Two strictly correlated electrons in a dot of 11 squares

In the continuous plane, the density ρ is constant on unit squares, listed with their lowest corners: A (1,0) 0.25, B (1,1) 0.2, C (2,1) 0.25, D (3,1) 0.3, E (0,2) 0.1, F (1,2) 0.15, G (2,2) 0.2, H (3,2) 0.2, J (1,3) 0.1, K (2,3) 0.15, L (2,4) 0.1. Pairs at distance d repel with w = 1/d. V is the least mean repulsion of any plan, a joint distribution of the 2 positions with density ρ.

Bounds on V are rounded outwards (lower ones down, upper ones up). Gaps come from the printed numbers.

With ∫rρ = (4.6, 4.2) and ∫r²ρ ≈ 23.33, the mean d² of a pair is at most about 2(23.33 − 38.8/2) = 7.86, which would need a fixed centre of mass. As w is falling and convex in d², V ≥ 0.356.

A plan on cell centres becomes a continuous one, with the same distances, when all particles slide together across their cells. This one gives V ≤ 0.417:
probability | cells | d² | repulsion, rounded
0.2 | AG | 5 | 0.447
0.05 | AK | 10 | 0.316
0.2 | BH | 5 | 0.447
0.05 | CJ | 5 | 0.447
0.1 | CK | 4 | 0.500
0.1 | CL | 9 | 0.333
0.1 | DE | 10 | 0.316
0.15 | DF | 5 | 0.447
0.05 | DJ | 8 | 0.354

For a lower bound, take any plan and round each coordinate up or down at random, independently and without bias, to a mesh of spacing h. That adds a variance of h²/6 on average, so if w″ ≤ κ the repulsion rises by at most κh²/6 for each pair and axis, or κh²/3 in all. Lowering 1/d to (3c² − d²)/(2c³) for d < c makes κ = 2/c³. Whatever the plan, each cell's weight goes equally to its corners, giving node occupations m. So for any potential u on the nodes, the rounded plan costs at least the mesh bound, Σmu + min(repulsion − Σu), minimized over all their configurations. For h = 1 and c = 2.6, with an optimal u rounded:
y = 0, x = 1, 2: m = 0.0625, 0.0625; u = 0.035, 0.069
y = 1, x = 1, 2, 3, 4: m = 0.1125, 0.175, 0.1375, 0.075; u = 0.111, 0.187, 0.17, 0.089
y = 2, x = 0, 1, 2, 3, 4: m = 0.025, 0.1125, 0.2, 0.2375, 0.125; u = 0.046, 0.145, 0.261, 0.232, 0.133
y = 3, x = 0, 1, 2, 3, 4: m = 0.025, 0.0875, 0.15, 0.1375, 0.05; u = 0.028, 0.128, 0.209, 0.187, 0.111
y = 4, x = 1, 2, 3: m = 0.025, 0.0875, 0.0625; u = 0.052, 0.091, 0.074
y = 5, x = 2, 3: m = 0.025, 0.025; u = 0.007, 0
Rounded down, Σmu is 0.3117 and the minimum is 0.0549, with particles at (2, 2) and (2, 2).

Finer meshes, with upper bounds from sliding plans across cells of side h (the best of which stands for V in gap/V), give
h | nodes | c | mesh bound | κh²/3, rounded up | V ≥ | V ≤ | gap/V | time
1 | 21 | 2.6 | 0.366 | 0.038 | 0.328 | 0.417 | 23% | 0.02 s
1/2 | 63 | 2.4 | 0.3846 | 0.0121 | 0.3725 | 0.4020 | 7.5% | 0.02 s
1/3 | 127 | 2.4 | 0.3869 | 0.0054 | 0.3815 | 0.3973 | 4.0% | 0.05 s
1/4 | 213 | 2.4 | 0.3877 | 0.0031 | 0.3846 | 0.3957 | 2.8% | 0.09 s
1/6 | 451 | 2.3 | 0.3903 | 0.0016 | 0.3887 | 0.3946 | 1.5% | 0.3 s
1/8 | 777 | 2.3 | 0.3905 | 0.0009 | 0.3896 | 0.3941 | 1.1% | 1 s

Averages over the finest plan (uncertified):
one electron in | its partner's position | distance
A, around (1.5, 0.5) | (2.7, 2.7) | 2.6
B, around (1.5, 1.5) | (3.5, 2.6) | 2.5
C, around (2.5, 1.5) | (2.0, 3.9) | 2.7
D, around (3.5, 1.5) | (1.4, 2.6) | 2.5
E, around (0.5, 2.5) | (3.1, 1.9) | 2.7
F, around (1.5, 2.5) | (3.6, 1.5) | 2.4
G, around (2.5, 2.5) | (1.7, 0.7) | 2.5
H, around (3.5, 2.5) | (1.4, 1.4) | 2.5
J, around (1.5, 3.5) | (2.9, 1.4) | 2.6
K, around (2.5, 3.5) | (2.1, 1.0) | 2.6
L, around (2.5, 4.5) | (2.3, 1.7) | 2.8